Carrying a lower bound's operators from one geometry to the next: H₅⁻ as a flat ring with equal angles and spacing 1.30 Å

H₅⁻, as a flat ring with equal angles and spacing 1.30 Å. We keep all 6 electrons, in 5 atom-centred combinations of RHF/cc-pVDZ orbitals. They are 1 = s(H1), 2 = s(H2), 3 = s(H3), 4 = s(H4), 5 = s(H5).

Let a_p and b_p remove an up and a down electron from orbital p, and E_pq = a_p†a_q + b_p†b_q. Then H = Σ h_pq E_pq + ½ Σ (pq|rs) (E_pq E_rs − δ_qr E_ps) is defined by these rounded integrals, with h_pq = h_qp and (pq|rs) = (qp|rs) = (rs|pq). Any others are set to zero. That can drop small repulsion integrals, apart from their mean field, which we add to h. With that and the rounding, this H is only a model of the active space. Energies are in millihartree.
h11 = −1643, h22 = −1643, h33 = −1643, h44 = −1643, h55 = −1643, h12 = −147, h13 = −25, h14 = −25, h15 = −147, h23 = −147, h24 = −25, h25 = −25, h34 = −147, h35 = −25, h45 = −147
(11|11) = 694, (11|22) = 358, (11|33) = 233, (11|44) = 233, (11|55) = 358, (22|22) = 694, (22|33) = 358, (22|44) = 233, (22|55) = 233, (33|33) = 694, (33|44) = 358, (33|55) = 233, (44|44) = 694, (44|55) = 358, (55|55) = 694
(12|12) = 9, (15|15) = 9, (23|23) = 9, (34|34) = 9, (45|45) = 9
(11|12) = −10, (11|13) = 12, (11|14) = 12, (11|15) = −10, (11|23) = −5, (11|24) = 5, (11|25) = 7, (11|35) = 5, (11|45) = −5, (22|12) = −10, (22|13) = 7, (22|14) = 5, (22|15) = −5, (22|23) = −10, (22|24) = 12, (22|25) = 12, (22|34) = −5, (22|35) = 5, (33|12) = −5, (33|13) = 12, (33|14) = 5, (33|23) = −10, (33|24) = 7, (33|25) = 5, (33|34) = −10, (33|35) = 12, (33|45) = −5, (44|13) = 5, (44|14) = 12, (44|15) = −5, (44|23) = −5, (44|24) = 12, (44|25) = 5, (44|34) = −10, (44|35) = 7, (44|45) = −10, (55|12) = −5, (55|13) = 5, (55|14) = 7, (55|15) = −10, (55|24) = 5, (55|25) = 12, (55|34) = −5, (55|35) = 12, (55|45) = −10

E₀ is the lowest energy of this finite-basis H for 6 electrons with total spin 0. ⟨H⟩ is linear in the moments γ_pq = ⟨E_pq⟩ and Γ(pq|rs) = ⟨E_pq E_rs⟩ − δ_qr γ_ps, the spin-free one- and two-electron reduced density matrices (RDMs). As H is real, we can take the state to be real, with γ_pq = γ_qp and Γ(pq|rs) = Γ(rs|pq) = Γ(qp|sr). Minimizing ⟨H⟩ over all values of the moments that meet a chosen set of necessary conditions is a semidefinite program, and gives a lower bound (the variational 2-RDM method, or bootstrap).

Our operators are the excitations E_pq, the triplet excitations M_pq = √6 b_p†a_q, the singlet pairs S_pq = b_q a_p + b_p a_q, the triplet pairs T_pq = √6 a_q a_p, the hole pairs S† and T†, and c_p = √2 a_p and c†. The square roots only clear fractions. Averaging a state over all directions of its spin leaves γ and Γ unchanged, so we always do so, for trial states too. Then γ and Γ determine the averages of our operators' products, through ⟨a_p†a_q⟩ = γ_pq/2, ⟨a_p†b_r†b_s a_q⟩ = [2Γ(pq|rs) + Γ(ps|rq)]/6 and ⟨a_p†a_r†a_s a_q⟩ = [Γ(pq|rs) − Γ(ps|rq)]/6, and the same with a and b exchanged.

The N-representability conditions that we impose are:
- Sum rules, two for the number of electrons and one for the total spin: Σ γ_pp = 6, Σ_r Γ(pq|rr) = 5γ_pq and Σ_r Γ(pr|rq) = −γ_pq.
- The square O†O has ⟨O†O⟩ ≥ 0 for every real combination O of the operators in a chosen basis, so that their moment matrix ⟨A†B⟩ is positive semidefinite. It has a block for each type of operator, and the constant 1 counts as type E. Complete blocks give the P (S, T), Q (S†, T†) and G (E, M) conditions.

For a cubic operator O, the three-body terms cancel in the anticommutator {O†, O} = O†O + OO†, which we take as its square. So ⟨{O†, O}⟩ ≥ 0 is one more condition on the same moments (Erdahl). Cubic operators in the basis get blocks of their own, with entries ⟨{A†, B}⟩. The blocks Ec and Ma hold the products E_pq c_r (spin 1/2) and M_pq a_r (spin 3/2), and if complete they give the T2 condition. Sc and Ta hold S_pq c_r (spin 1/2) and T_pq a_r (spin 3/2), and give T1. Not all are independent, as S_pq c_r + S_qr c_p + S_rp c_q = 0.

This H is small enough to diagonalize, so we do that first. To make a trial state, we take the main kets of the exact lowest state, and optimize and round their amplitudes. This trial state, which we don't normalize, gives an upper bound. In its kets, pq creates the singlet pair a_p†b_q† + a_q†b_p†, and pp creates a_p†b_p†.
ψ = 100|11 23 44⟩ + 100|11 33 45⟩ + 100|12 33 55⟩ + 100|15 22 44⟩ + 100|22 34 55⟩ + 76|11 23 45⟩ + 76|12 33 45⟩ + 76|12 34 55⟩ + 76|15 22 34⟩ + 76|15 23 44⟩ + 70|11 22 44⟩ + 70|11 33 44⟩ + 70|11 33 55⟩ + 70|22 33 55⟩ + 70|22 44 55⟩ − 55|11 24 33⟩ − 55|11 25 33⟩ − 55|11 25 44⟩ − 55|11 35 44⟩ − 55|13 22 44⟩ − 55|13 22 55⟩ − 55|14 22 55⟩ − 55|14 33 55⟩ − 55|22 35 44⟩ − 55|24 33 55⟩ − 49|11 25 34⟩ − 49|12 35 44⟩ − 49|13 22 45⟩ − 49|14 23 55⟩ − 49|15 24 33⟩ + 47|11 22 34⟩ + 47|11 22 45⟩ + 47|11 23 55⟩ + 47|11 34 55⟩ + 47|12 33 44⟩ + 47|12 44 55⟩ + 47|15 22 33⟩ + 47|15 33 44⟩ + 47|22 33 45⟩ + 47|23 44 55⟩ + 25|11 22 35⟩ + 25|11 24 55⟩ + 25|13 44 55⟩ + 25|14 22 33⟩ + 25|25 33 44⟩ + 16|11 22 33⟩ + 16|11 22 55⟩ + 16|11 44 55⟩ + 16|22 33 44⟩ + 16|33 44 55⟩
Its energy is U ≈ −5964.424, and its correlation energy, counted from the determinant of its most occupied natural orbitals, is 51. The orbitals hold 1.20, 1.20, 1.20, 1.20 and 1.20 electrons. By the gap we mean U minus the lower bound, and by a gain or loss a rise or fall of the lower bound. We also use E₀ to judge our progress and decide when to stop.

We start with every linear and quadratic operator in the basis. The bound is then −5967.83.

At each step we look for single operators or small groups that would rule out the current minimizer, and shortlist them, mainly by cheap estimates that use ψ. We try each candidate by solving again, and keep the one that raises the bound most per operator. Those that we show or work through are picked afterwards: the winner, and a sample that favours large gains and violations. Choices are made before rounding, and ties or very near ties are broken arbitrarily. Gains, losses and computed bounds follow from the rounded gaps, so a very small gain or loss shows as zero. Moments, matrix entries, weights and other diagnostics are each rounded from unrounded values, so they can disagree in the last digits, or show as zero when small. Numbers are computed in floating point unless they are called proved. Proved bounds are rounded outwards, and the windows between them come from the printed numbers, as do percentages. By the minimizer we mean the optimal moments, taken near their analytic centre if they aren't unique.

The dual solution is a certificate: it writes ⟨H⟩ as the bound plus nonnegative terms, such as weighted squares. A term's slack is its value in ψ, so the slacks add up to the gap and show where the bound, or ψ, falls short. In a tight certificate, an operator's square can therefore have a large weight only if the operator nearly annihilates ψ. A certificate's split into squares isn't unique, so squares that we quote in different places can come from different splits.

Step 1. The gap is 3.41.
Slack in each block or other part of the certificate, leaving out any that rounds to zero: E 1.53, M 0.74, S 0.49, S† 0.40, T† 0.25.
We find no single operator or small group that rules out the minimizer.
A larger group can help where its members can't. So when progress is slow, we may also add many of a block's operators at once, and repeatedly drop those that the certificate needs least. Of the groups along the way that are small enough for one step (never over 14) and keep over 15% of the gain that the pruning starts with, we take the one that gains most per operator. Blocks that are hardly violated or lack fewer than four operators are left out. A dash means that the operators added gain too little to be worth pruning, or that pruning left no such group. In block Ec the pruning starts from only 64 of the missing operators.
block | lowest eigenvalue if complete | missing operators | gain from all | group left by pruning | its gain | per operator
Ec | −0.018 | 125 | 3.36 | – | – | –
Ma | −0.032 | 50 | 3.23 | – | – | –
Sc | −0.040 | 50 | 2.71 | S11c2, S11c5, S13c2, S14c5, S22c1, S22c3, S24c3, S25c1, S33c2, S33c4, S44c3, S44c5, S55c1, S55c4 | 0.74 | 0.053
We keep S11c2, S11c5, S13c2, S14c5, S22c1, S22c3, S24c3, S25c1, S33c2, S33c4, S44c3, S44c5, S55c1 and S55c4.

If a square averages to −v at the minimizer, forcing it up to zero should raise the bound by about kv²/2, where k is its stiffness. A new operator often gains more than that, since it allows other squares too. One extra solve gives the stiffness of every square: 1/k = gᵀ(∇²Φ)⁻¹g, where g is the gradient of that average with respect to the independent moments, and Φ = −μ Σ log det is the interior-point solver's barrier, summed over the blocks and scalar inequalities, at the central path's point with μ = gap/200.

Step 2. The gap is 2.670. We try 41 candidates, and show 7.
add | lowest eigenvector of the enlarged matrix | eigenvalue −v | eigenvector's square in ψ | k | kv²/2 | gain
S15c3 | 0.4 S33c2 + 0.4 S22c3 − 0.4 S55c4 + 0.07 S15c3 + … | −0.00056 | 0.0090 | 54000 | 0.008 | 0.018
S25c4 | 0.4 S44c5 + 0.4 S44c3 − 0.4 S22c1 + 0.2 S25c4 + … | −0.0030 | 0.014 | 6300 | 0.028 | 0.034
S33c5 | 0.5 S44c5 + 0.3 S44c3 + 0.3 S55c4 − 0.1 S33c5 + … | −0.0019 | 0.014 | 6600 | 0.012 | 0.013
S34c5, S45c3 | 0.5 S44c3 + 0.5 S44c5 + 0.4 S33c4 + 0.4 S55c4 + … | −0.010 | 0.0062 | 7900 | 0.40 | 0.331
S35c4 | 0.5 S44c3 + 0.5 S44c5 + 0.4 S33c4 + 0.3 S35c4 + … | −0.011 | 0.0067 | 6200 | 0.38 | 0.318
S45c2 | 0.5 S44c3 − 0.4 S22c1 + 0.4 S44c5 − 0.1 S45c2 + … | −0.0023 | 0.014 | 11000 | 0.029 | 0.045
S55c3 | 0.5 S44c3 + 0.3 S44c5 + 0.3 S33c4 − 0.1 S55c3 + … | −0.0019 | 0.014 | 6600 | 0.012 | 0.013
We keep S35c4, which takes three electrons from s(H3), s(H4) and s(H5).

Step 3. The gap is 2.352. We try 50 candidates, and show 6.
Terms with most slack, taking at most one from each block: the square of S33c2 − 0.99 S55c1 + 0.9 S22c3 − 0.86 S11c5 + … with weight 9.2 has 0.5; the square of E33 + 0.86 E44 + 0.47 E22 − 3.08 + … with weight 105 has 0.23.
Gains from some candidates: S12c3 → 0.013; S15c4, S45c2, S55c2 and S55c3 → 0.214; S15c4, S55c2 and S55c3 → 0.111; S23c5 → 0.019; S23c5, S33c1, S33c5 and S34c2 → 0.214; S24c1 → 0.007.
We again add many operators at once and prune them. In block Ec the pruning starts from only 64 of the missing operators.
block | lowest eigenvalue if complete | missing operators | gain from all | group left by pruning | its gain | per operator
Ec | −0.013 | 125 | 2.299 | – | – | –
Ma | −0.024 | 50 | 2.168 | – | – | –
Sc | −0.032 | 35 | 1.654 | S11c3, S11c4, S15c2, S33c1, S33c5, S34c2, S44c1, S44c2, S45c3 | 0.758 | 0.084
We keep S11c3, S11c4, S15c2, S33c1, S33c5, S34c2, S44c1, S44c2 and S45c3.

In tables, O combines the new operators, and perhaps some already in the basis, so that its square has a negative average at the minimizer.

Steps 4 and 5, showing only what we keep:
step | gap | add | O | ⟨{O†, O}⟩ | in ψ | gain
4 | 1.594 | S34c1 | (no short one found with round coefficients and a sizeable violation) | – | – | 0.078
5 | 1.516 | S14c2, S15c4, S22c4 | (no short one found with round coefficients and a sizeable violation) | – | – | 0.185

With 28 operators added, the gap is 1.331. We stop here to keep the program small. The gap misses our target of 1.111 by a factor of about 1.20, so we loosen our target for the next geometry by that factor. We try removing each cubic operator in turn, but drop none.

The sum-of-squares certificate for the conditions that we chose, rounded to rational numbers and verified in exact arithmetic, proves E₀ ≥ −5965.756. These are some of its main squares:
weight | operator | slack
17 | S55c4 + 0.78 S44c5 + 0.59 S35c4 + 0.55 S13c2 + … | 0.12
12 | S24c3 + 0.81 S44c3 + 0.74 S33c4 + 0.67 S25c1 + … | 0.11
11 | S33c2 + 0.83 S22c3 + 0.75 S13c2 + 0.63 S14c5 + … | 0.14
7.8 | S35c4 − 0.82 S15c2 + 0.77 S34c2 − 0.62 S11c4 + … | 0.13

With the trial state, we have proved −5965.756 ≤ E₀ ≤ −5964.424, a window of 1.332, or 2.6% of ψ's correlation energy. Our earlier diagonalization gave E₀ ≈ −5964.438, so the lower bound is off by 1.318 and the upper by 0.014.

The next geometry: H₅⁻ as a flat ring with equal angles and spacing 1.05 Å. We number each geometry's orbitals to match the last as well as we can, by their names, integrals and mean-field density, and carry each operator over by those numbers. H now has these integrals:
h11 = −1806, h22 = −1806, h33 = −1806, h44 = −1806, h55 = −1806, h12 = −232, h13 = −42, h14 = −42, h15 = −232, h23 = −232, h24 = −42, h25 = −42, h34 = −232, h35 = −42, h45 = −232
(11|11) = 744, (11|22) = 411, (11|33) = 274, (11|44) = 274, (11|55) = 411, (22|22) = 744, (22|33) = 410, (22|44) = 274, (22|55) = 274, (33|33) = 744, (33|44) = 410, (33|55) = 274, (44|44) = 744, (44|55) = 410, (55|55) = 744
(12|12) = 11, (13|13) = 2, (14|14) = 2, (15|15) = 11, (23|23) = 11, (24|24) = 2, (25|25) = 2, (34|34) = 11, (35|35) = 2, (45|45) = 11
(11|12) = −7, (11|13) = 17, (11|14) = 17, (11|15) = −7, (11|23) = −5, (11|24) = 11, (11|25) = 8, (11|34) = 2, (11|35) = 11, (11|45) = −5, (22|12) = −7, (22|13) = 8, (22|14) = 11, (22|15) = −5, (22|23) = −7, (22|24) = 17, (22|25) = 17, (22|34) = −5, (22|35) = 11, (22|45) = 2, (33|12) = −5, (33|13) = 17, (33|14) = 11, (33|15) = 2, (33|23) = −7, (33|24) = 8, (33|25) = 11, (33|34) = −7, (33|35) = 17, (33|45) = −5, (44|12) = 2, (44|13) = 11, (44|14) = 17, (44|15) = −5, (44|23) = −5, (44|24) = 17, (44|25) = 11, (44|34) = −7, (44|35) = 8, (44|45) = −7, (55|12) = −5, (55|13) = 11, (55|14) = 8, (55|15) = −7, (55|23) = 2, (55|24) = 11, (55|25) = 17, (55|34) = −5, (55|35) = 17, (55|45) = −7

As before, we first diagonalize H and make a trial state:
ψ = 200|11 23 44⟩ + 200|11 33 45⟩ + 200|22 34 55⟩ + 199|12 33 55⟩ + 199|15 22 44⟩ + 156|11 33 44⟩ + 156|22 33 55⟩ + 156|22 44 55⟩ + 155|11 22 44⟩ + 155|11 33 55⟩ + 141|12 33 45⟩ + 141|15 23 44⟩ + 140|11 23 45⟩ + 140|12 34 55⟩ + 140|15 22 34⟩ − 111|11 24 33⟩ − 111|11 35 44⟩ − 111|13 22 44⟩ − 111|14 33 55⟩ − 111|22 35 44⟩ − 111|24 33 55⟩ − 110|11 25 33⟩ − 110|11 25 44⟩ − 110|13 22 55⟩ − 110|14 22 55⟩ + 98|11 22 34⟩ + 98|11 22 45⟩ + 98|11 23 55⟩ + 98|11 34 55⟩ + 98|12 33 44⟩ + 98|12 44 55⟩ + 98|15 22 33⟩ + 98|15 33 44⟩ + 98|22 33 45⟩ + 98|23 44 55⟩ − 88|11 25 34⟩ − 88|12 35 44⟩ − 88|13 22 45⟩ − 88|14 23 55⟩ − 88|15 24 33⟩ + 54|11 22 35⟩ + 54|11 24 55⟩ + 54|13 44 55⟩ + 54|14 22 33⟩ + 54|25 33 44⟩ + 38|11 22 33⟩ + 38|11 22 55⟩ + 38|11 44 55⟩ + 38|22 33 44⟩ + 38|33 44 55⟩
Its energy is U ≈ −6752.305, and its correlation energy, counted from the determinant of its most occupied natural orbitals, is 39. The orbitals hold 1.20, 1.20, 1.20, 1.20 and 1.20 electrons.

With the same 28 cubic operators, the bound is −6753.254 and the gap is 0.949. This is what removing some of them would lose, for the last H and for this one:
operator | loss before | loss now
S11c2 | 0.418 | 0.141
S11c3 | 0.197 | 0.058
S14c2 | 0.135 | 0.025
S15c4 | 0.143 | 0.037
S22c1 | 0.415 | 0.134
S25c1 | 0.312 | 0.142
S33c1 | 0.281 | 0.101
S33c5 | 0.211 | 0.084
S55c1 | 0.286 | 0.118

Step 1. The gap is 0.949. We try 23 candidates, and show 7.
Slack by part: E 0.20, M 0.17, S† 0.22, T† 0.08, Sc 0.28.
Terms with most slack: the square of M51 − 0.96 M43 + 0.93 M15 − 0.91 M34 + … with weight 4.0 has 0.10; the square of S11† − 0.81 S22† − 0.72 S55† + 0.63 S14† + … with weight 32 has 0.10; the square of S35c4 − 0.94 S33c2 − 0.86 S13c2 + 0.73 S34c2 + … with weight 5.1 has 0.08.
add | eigenvector | −v | in ψ | k | kv²/2 | gain
S12c3 | 0.3 S12c3 − 0.3 S22c4 − 0.3 S15c4 + 0.3 S55c4 + … | −0.0025 | 0.0020 | 20000 | 0.063 | 0.054
S12c3, S22c5, S55c3 | 0.4 S12c3 − 0.3 S22c4 − 0.3 S15c4 − 0.2 S22c3 + … | −0.0050 | 0.0010 | 13000 | 0.16 | 0.171
S12c3, S55c3 | 0.4 S15c4 − 0.3 S35c4 − 0.3 S12c3 + 0.3 S22c4 + … | −0.0040 | 0.0014 | 14000 | 0.11 | 0.097
S13c5 | 0.5 S55c4 + 0.4 S35c4 − 0.3 S14c2 − 0.2 S13c5 + … | −0.0011 | 0.0016 | 37000 | 0.022 | 0.024
S23c1 | 0.3 S15c4 + 0.3 S22c4 + 0.3 S23c1 − 0.3 S55c4 + … | −0.0025 | 0.0016 | 22000 | 0.069 | 0.054
S25c4 | 0.4 S44c2 + 0.3 S25c4 − 0.3 S13c2 − 0.3 S14c5 + … | −0.0012 | 0.0019 | 50000 | 0.036 | 0.042
S55c3 | 0.4 S33c2 − 0.4 S35c4 + 0.3 S14c2 − 0.3 S55c3 + … | −0.0017 | 0.0025 | 15000 | 0.022 | 0.030
We keep S12c3, S22c5 and S55c3.

Step 2. The gap is 0.778. We try 19 candidates, and show 8.
add | eigenvector | −v | in ψ | k | kv²/2 | gain
S12c4 | 0.4 S33c2 − 0.4 S35c4 − 0.3 S14c2 − 0.3 S12c4 + … | −0.00061 | 0.0011 | 77000 | 0.014 | 0.021
S13c4 | 0.5 S13c4 + 0.3 S34c2 + 0.3 S34c1 − 0.3 S55c4 + … | −0.0010 | 0.00059 | 25000 | 0.013 | 0.016
S13c5 | 0.4 S13c5 − 0.3 S22c3 − 0.3 S24c3 − 0.3 S44c3 + … | −0.00062 | 0.00091 | 34000 | 0.007 | 0.008
S14c3 | 0.5 S14c3 − 0.3 S34c2 + 0.3 S55c4 − 0.3 S15c4 + … | −0.0011 | 0.00059 | 24000 | 0.015 | 0.016
S23c5 | 0.4 S14c5 + 0.3 S33c2 + 0.3 S22c3 + 0.3 S23c5 + … | −0.0012 | 0.0012 | 34000 | 0.024 | 0.045
S24c1 | 0.4 S33c2 − 0.3 S35c4 + 0.3 S24c1 − 0.3 S34c2 + … | −0.00068 | 0.0011 | 53000 | 0.012 | 0.021
S25c3 | 0.4 S25c3 − 0.4 S33c2 − 0.4 S14c5 + 0.3 S33c5 + … | −0.0013 | 0.0010 | 28000 | 0.024 | 0.042
S25c4 | 0.4 S25c4 + 0.3 S44c2 − 0.3 S14c5 − 0.3 S13c2 + … | −0.0011 | 0.0011 | 42000 | 0.025 | 0.036
We keep S23c5, which takes three electrons from s(H2), s(H3) and s(H5).

Step 3. The gap is 0.733. We try 18 candidates, and show 8.
add | eigenvector | −v | in ψ | k | kv²/2 | gain
S12c4, S45c2 | 0.4 S44c2 − 0.3 S14c5 + 0.3 S12c4 − 0.3 S45c2 + … | −0.0013 | 0.00094 | 30000 | 0.025 | 0.042
S13c4 | 0.5 S13c4 + 0.3 S34c2 + 0.3 S34c1 − 0.3 S33c1 + … | −0.0011 | 0.00083 | 20000 | 0.012 | 0.013
S14c3 | 0.6 S14c3 − 0.3 S34c2 + 0.3 S33c1 − 0.3 S45c3 + … | −0.0012 | 0.00084 | 19000 | 0.014 | 0.013
S24c1 | 0.4 S35c4 − 0.3 S14c5 + 0.3 S11c2 − 0.3 S24c1 + … | −0.00044 | 0.0010 | 78000 | 0.008 | 0.014
S24c5 | 0.4 S15c2 − 0.3 S11c3 − 0.3 S33c5 + 0.2 S24c5 + … | −0.00046 | 0.00089 | 64000 | 0.007 | 0.011
S25c4 | 0.4 S25c4 + 0.4 S44c2 − 0.4 S35c4 − 0.3 S44c5 + … | −0.0011 | 0.00091 | 32000 | 0.019 | 0.029
S35c1 | 0.4 S11c3 + 0.4 S35c1 − 0.3 S25c1 − 0.3 S15c2 + … | −0.0010 | 0.00072 | 38000 | 0.019 | 0.018
S45c2 | 0.4 S44c2 − 0.3 S35c4 + 0.3 S15c2 − 0.2 S45c2 + … | −0.00087 | 0.00081 | 59000 | 0.022 | 0.027
We keep S25c4, which takes three electrons from s(H2), s(H4) and s(H5). The new certificate has S25c4 in the square of S35c4 − 0.98 S44c2 + 0.9 S45c3 − 0.79 S25c4 + 0.74 S44c5 + …, with weight 7.9, and its cross terms with S25c4 supply 18 of the coefficient 22 of Γ(24|55) in ⟨H⟩.

Step 4, showing only what we keep:
step | gap | add | O | ⟨{O†, O}⟩ | in ψ | gain
4 | 0.704 | S55c2 | (no short one found with round coefficients and a sizeable violation) | – | – | 0.016

Step 5. The gap is 0.688. We try 11 candidates, and show 6.
Slack by part: E 0.13, M 0.08, S 0.01, S† 0.20, T† 0.05, Sc 0.22.
Gains from some candidates: S12c4 → 0.007; S13c5 → 0.009; S15c3 → 0.008; S24c5 → 0.008; S25c3 → 0.005; S35c1 → 0.008.
We again add many operators at once and prune them. In block Ec the pruning starts from only 64 of the missing operators.
block | lowest eigenvalue if complete | missing operators | gain from all | group left by pruning | its gain | per operator
Ec | −0.0022 | 125 | 0.666 | – | – | –
Ma | −0.0027 | 50 | 0.569 | – | – | –
Sc | −0.0013 | 16 | 0.113 | S13c5, S14c3, S35c1, S35c2 | 0.061 | 0.015
We keep S13c5, S14c3, S35c1 and S35c2.

With 10 operators added, the gap is 0.627. We stop here, because the gap meets our loosened target of 0.659, though it misses the original one of 0.550. Complete blocks would leave 0.019. We try removing each cubic operator in turn, and drop S11c4 and S55c2, which add little. The gap is then 0.641.

The sum-of-squares certificate for the conditions that we chose, rounded to rational numbers and verified in exact arithmetic, proves E₀ ≥ −6752.946. These are some of its main squares:
weight | operator | slack
26 | S24c3 + 0.56 S55c1 + 0.48 S33c4 + 0.46 S25c1 + … | 0.03
21 | S35c4 + 0.7 S11c2 + 0.6 S22c1 + 0.52 S13c2 + … | 0.03
14 | S14c5 − 0.71 S25c1 + 0.67 S45c3 − 0.66 S12c3 + … | 0.04
11 | S13c5 + 0.89 S34c1 + 0.72 S11c5 + 0.66 S55c3 + … | 0.04

With the trial state, we have proved −6752.946 ≤ E₀ ≤ −6752.305, a window of 0.641, or 1.6% of ψ's correlation energy. Our earlier diagonalization gave E₀ ≈ −6752.314, so the lower bound is off by 0.632 and the upper by 0.009.

Here is a summary, with the gap that each H has if we give it the final basis, or complete blocks:
spacing in Å | gap at first | added | dropped | kept | gap then | with the final basis | with complete blocks
1.3 | 3.41 | 28 | 0 | 28 | 1.331 | 0.761 | 0.047
1.05 | 0.949 | 10 | 2 | 36 | 0.641 | 0.641 | 0.019